Weighted cluster bounds for the infinite-U Hubbard model on a chain with triangles, pentagons and four sites per cell at n = 1/4

Spin-½ electrons move on an infinite one-dimensional lattice with sites A, B, C and D in each cell, and the operators c are projected so that no site is doubly occupied. Each cell's bonds, with the far end's cell offset in brackets, are of five types:
  α: A–C
  β: B–C
  γ: B–D, D–B(1)
  δ: C–C(1)
  ζ: D–D(1)
Coordination numbers are 1 for A, 3 for B, and 4 for C and D.

  H = −Σ_bonds t T_ij,

with T_ij = Σ_σ (c†_iσ c_jσ + h.c.) and n_i = n_i↑ + n_i↓. Here t = 1. There are n = 1/4 electrons per site, or 1 per cell, and e is the ground-state energy per site. How well do clusters of 2 to 10 sites bound e from below?

Bounds are rounded outwards (lower ones down, upper ones up), and levels are rounded down unless marked “about”; a tiny safety margin can shift even round values. Unless stated otherwise, gaps and percentages come from the printed numbers.

Single bonds. Sharing each site's terms equally among its bonds writes H − μ Σ n_i, with μ = −3.5, as a sum of two-site operators h.
  α, 1 per cell (1 = A, 2 = C): h = −T_12 + 3.5 n_1 + 0.875 n_2. With N = 0 to 2 electrons the lowest levels are 0, 2.1875 − 0.0625√697 ≥ 0.5374 and 4.375.
  β, 1 per cell (1 = B, 2 = C): h = −T_12 + (7/6) n_1 + 0.875 n_2. The levels are 0, 49/48 − (1/48)√2353 ≥ 0.0102 and 49/24.
  γ, 2 per cell (1 = B, 2 = D): the same h as β.
  δ, 1 per cell (1 = C, 2 = C): h = −T_12 + 0.875(n_1 + n_2). The levels are 0, −0.125 and 1.75.
  ζ, 1 per cell (1 = D, 2 = D): the same h as δ.
A cell has ⟨Σ n_i⟩ = 1, so e ≥ [0 + 0 + 2 × (0) − 0.125 − 0.125 − 3.5]/4 = −0.9375.

Upper bounds come from trial states. Uncorrelated sites, filled at random, have energy 0. A Fermi sea with one fixed spin direction on each site (a net spin of 0.12 per site) gives e ≤ −0.5922. Matrix-product states of bond dimension 16, 40 and 100 give e ≤ −0.6097, −0.6174 and −0.6192. A gap is the distance from a lower bound to −0.6192, relative to the energy 0.6192 gained over the uncorrelated sites.

Anderson's clusters. Averaging a ground state over the lattice's symmetries keeps its energy and gives equivalent terms equal means. So if a cluster operator h has the same total coefficient, for each type of term, as one cell of H − μ Σ n_i, then 4e − μ = ⟨h⟩, which is at least the lowest level λ of h over all sectors of particle number and Sᶻ. Each bound has its own best μ, and a cluster's means refer to a mixture of the lowest states of h with the right density. Several clusters (I, II, …) may share h, and then their λ add. In equal sharing, each of them counts once for every symmetric copy that it has per cell. The table gives the lower bound on e when each total is shared equally, and when the shares are optimized. Sites are named by position, so B1 is site B of cell 1.
row | sites | shape | bonds | largest sector | equal weights | optimized | gap | seconds
(a) | D0 B1 D1; A0 B0 C0; A0 C0 C1 | triangle; path; path | 2γ 1ζ; 1α 1β; 1α 1δ | 6 | −0.8945 | −0.8645 | 40% | 0.1
(b) | D0 B1 C1 D1; A0 B0 C0 C1 | triangle, one dangling site; star | 1β 2γ 1ζ; 1α 1β 1δ | 12 | −0.9013 | −0.8003 | 29% | <0.1
(c) | D0 B1 C1 D1; A0 C0 A1 C1 | triangle, one dangling site; path | 1β 2γ 1ζ; 2α 1δ | 12 | −0.8419 | −0.8034 | 30% | <0.1
(d) | D0 A1 B1 C1 D1; B0 C0 D0 B1 C1 | triangle, two dangling sites; 5-ring | 1α 1β 2γ 1ζ; 2β 2γ 1δ | 30 | −0.8077 | −0.7851 | 27% | 0.1
(e) | D0 A1 B1 C1 D1; C0 A1 B1 C1 C2 | triangle, two dangling sites; star | 1α 1β 2γ 1ζ; 1α 1β 2δ | 30 | −0.8439 | −0.7723 | 25% | 0.1
(f) | C0 D0 A1 B1 C1 D1 | triangle, three dangling sites | 1α 1β 2γ 1δ 1ζ | 90 | −0.7800 | −0.7702 | 24% | <0.1
(g) | B0 C0 D0 A1 B1 C1 D1 | triangle, 5-ring, one dangling site | 1α 2β 3γ 1δ 1ζ | 210 | −0.7749 | −0.7624 | 23% | 0.2
(h) | C0 D0 A1 B1 C1 D1 C2 | triangle, four dangling sites | 1α 1β 2γ 2δ 1ζ | 210 | −0.8088 | −0.7655 | 24% | 0.2
(i) | D0 A1 B1 C1 D1 B2 C2 D2 | two triangles, 5-ring, one dangling site | 1α 2β 4γ 1δ 2ζ | 560 | −0.7369 | −0.7217 | 17% | 0.5
(j) | D0 A1 B1 C1 D1 A2 B2 C2 D2 | two triangles, 5-ring, two dangling sites | 2α 2β 4γ 1δ 2ζ | 1680 | −0.7193 | −0.7108 | 15% | 0.7
(k) | C0 D0 A1 B1 C1 D1 B2 C2 D2 | two triangles, 5-ring, two dangling sites | 1α 2β 4γ 2δ 2ζ | 1680 | −0.7277 | −0.6895 | 11% | 2
(l) | B0 C0 D0 A1 B1 C1 D1 B2 C2 D2 | two triangles, two 5-rings, one dangling site | 1α 3β 5γ 2δ 2ζ | 4200 | −0.7086 | −0.6726 | 8.6% | 19
(m) | C0 D0 A1 B1 C1 D1 A2 B2 C2 D2 | two triangles, 5-ring, three dangling sites | 2α 2β 4γ 2δ 2ζ | 4200 | −0.7048 | −0.6836 | 10% | 19
With equal weights (b), (e) and (h) each lose to some smaller cluster. Optimized, (k) with 9 sites beats every equal-weight row.

Number the sites as listed, from 1. Row (a) has bonds γ 12 23, ζ 13 in I, α 13, β 23 in II and α 12, δ 23 in III. Its optimized weights, at μ = −3.21, round to
  h on I = −2(T_12 + T_23)/2 − T_13 + 2.09 n_2 + 3.21(n_1 + n_3)/2.
  h on II = −0.33 T_13 − T_23 + 1.06 n_1 + 1.12 n_2 + n_3.
  h on III = −0.67 T_12 − T_23 + 2.15 n_1 + 1.21 n_2 + n_3.
With 0, 1, 2, … electrons the lowest levels are about 0.00, −0.250, 1.52, 5.30 on I; 0.000, 0.002, 1.07, 3.18 on II; 0.000, 0.001, 1.69, 4.36 on III. The proved minima give e ≥ [−0.2498 − 0.0001 − 0.0001 − 3.21]/4 = −0.8650. A separate certificate, not shown, has less rounded coefficients, and its own minima over all particle numbers give −0.8645.

Row (e) has bonds α 24, β 34, γ 13 35, ζ 15 in I and α 24, β 34, δ 14 45 in II. Its optimized weights, at μ = −1.69, round to
  h on I = −0.63 T_24 − 0.79 T_34 − 2(T_13 + T_35)/2 − T_15 + 1.2 n_2 + 1.66 n_3 + 0.46 n_4 + 1.69(n_1 + n_5)/2.
  h on II = −0.37 T_24 − 0.21 T_34 − (T_14 + T_45)/2 + 0.49 n_2 + 0.03 n_3 + 0.35(n_1 + n_5)/2 + 0.88 n_4.
The levels are about 0.00, −1.048, −1.050, 0.08, 1.72, 5.01 on I; 0.00, −0.350, −0.350, −0.16, 0.30, 1.75 on II. The proved minima give e ≥ [−1.0496 − 0.3505 − 1.69]/4 ≥ −0.7726. A separate certificate with less rounded coefficients gives −0.7723.

Row (f) has bonds α 35, β 45, γ 24 46, δ 15, ζ 26. Its optimized weights, at μ = −2.41, round to
  h = −T_35 − T_45 − 2(T_24 + T_46)/2 − T_15 − T_26 + 2.41 n_3 + 2.41 n_4 + 0.85 n_1 + 1.56 n_5 + 2.41(n_2 + n_6)/2.
The levels are about 0.00, −0.672, −0.670, 0.65, 2.49, 5.55, 9.64. The proved minimum gives e ≥ [−0.6717 − 2.41]/4 ≥ −0.7705. A separate certificate with less rounded coefficients gives −0.7702.

Row (k) has bonds α 35, β 45 78, γ 24 46 67 79, δ 15 58, ζ 26 69. In its certificate, at μ = −1.49, h is the sum over rows of the coefficient times the average of the operators.
operators | equal share | mean at equal shares (uncertified) | optimized coefficient, rounded
T_ij on β bonds, total −1:
  T_45 | 1/2 | 0.39 | −0.75
  T_78 | 1/2 | 0.36 | −0.25
T_ij on γ bonds, total −2:
  T_24 | 1/4 | 0.46 | −0.38
  T_46 | 1/4 | 0.48 | −0.9
  T_67 | 1/4 | 0.52 | −0.59
  T_79 | 1/4 | 0.51 | −0.13
T_ij on δ bonds, total −1:
  T_15 | 1/2 | 0.50 | −0.5
  T_58 | 1/2 | 0.50 | −0.5
T_ij on ζ bonds, total −1:
  T_26 | 1/2 | 0.55 | −0.44
  T_69 | 1/2 | 0.53 | −0.56
n_i on B, total 1.49:
  n_4 | 1/2 | 0.25 | 1.05
  n_7 | 1/2 | 0.28 | 0.44
n_i on C, total 1.49:
  n_1 | 1/3 | 0.14 | 0.18
  n_5 | 1/3 | 0.52 | 1.17
  n_8 | 1/3 | 0.21 | 0.14
n_i on D, total 1.49:
  n_2 | 1/3 | 0.27 | 0.2
  n_6 | 1/3 | 0.40 | 1.1
  n_9 | 1/3 | 0.27 | 0.19
The terms that leave no choice add −T_35 + 1.49 n_3.
The levels are about 0.00, −0.82, −1.269, −1.267, −1.10, −0.65, −0.03, 1.04, 3.20, 5.96. The proved minimum gives e ≥ [−1.2694 − 1.49]/4 ≥ −0.6899. A separate certificate with less rounded coefficients gives −0.6895. Equal weights let ⟨n_5⟩ exceed ⟨n_1⟩ by 0.38, and the optimum brings both to about 0.33.

Reweighting (k) gains 0.0382, or 35% of its gap at equal weights. By the unrounded bounds of separate runs, reweighting only n_i gives 79% of that gain and only T_ij gives 2%.

The gap 0.0703 of (k) splits among the terms of H by the difference of their uncertified means:
term | coefficient per site | mean in the bound | in the best trial state | part of the gap
T_ij on α bonds | −0.25 | 0.329 | 0.311 | 0.005
T_ij on β bonds | −0.25 | 0.398 | 0.409 | −0.003
T_ij on γ bonds | −0.5 | 0.480 | 0.453 | 0.014
T_ij on δ bonds | −0.25 | 0.542 | 0.426 | 0.029
T_ij on ζ bonds | −0.25 | 0.528 | 0.427 | 0.025

Result: −0.6726 ≤ e ≤ −0.6192, a gap of 8.6%. The lower bound comes from row (l), by a separate certificate that is not shown. The best mean-field energy found, −0.5922, is too high by 0.0270 to 0.0804.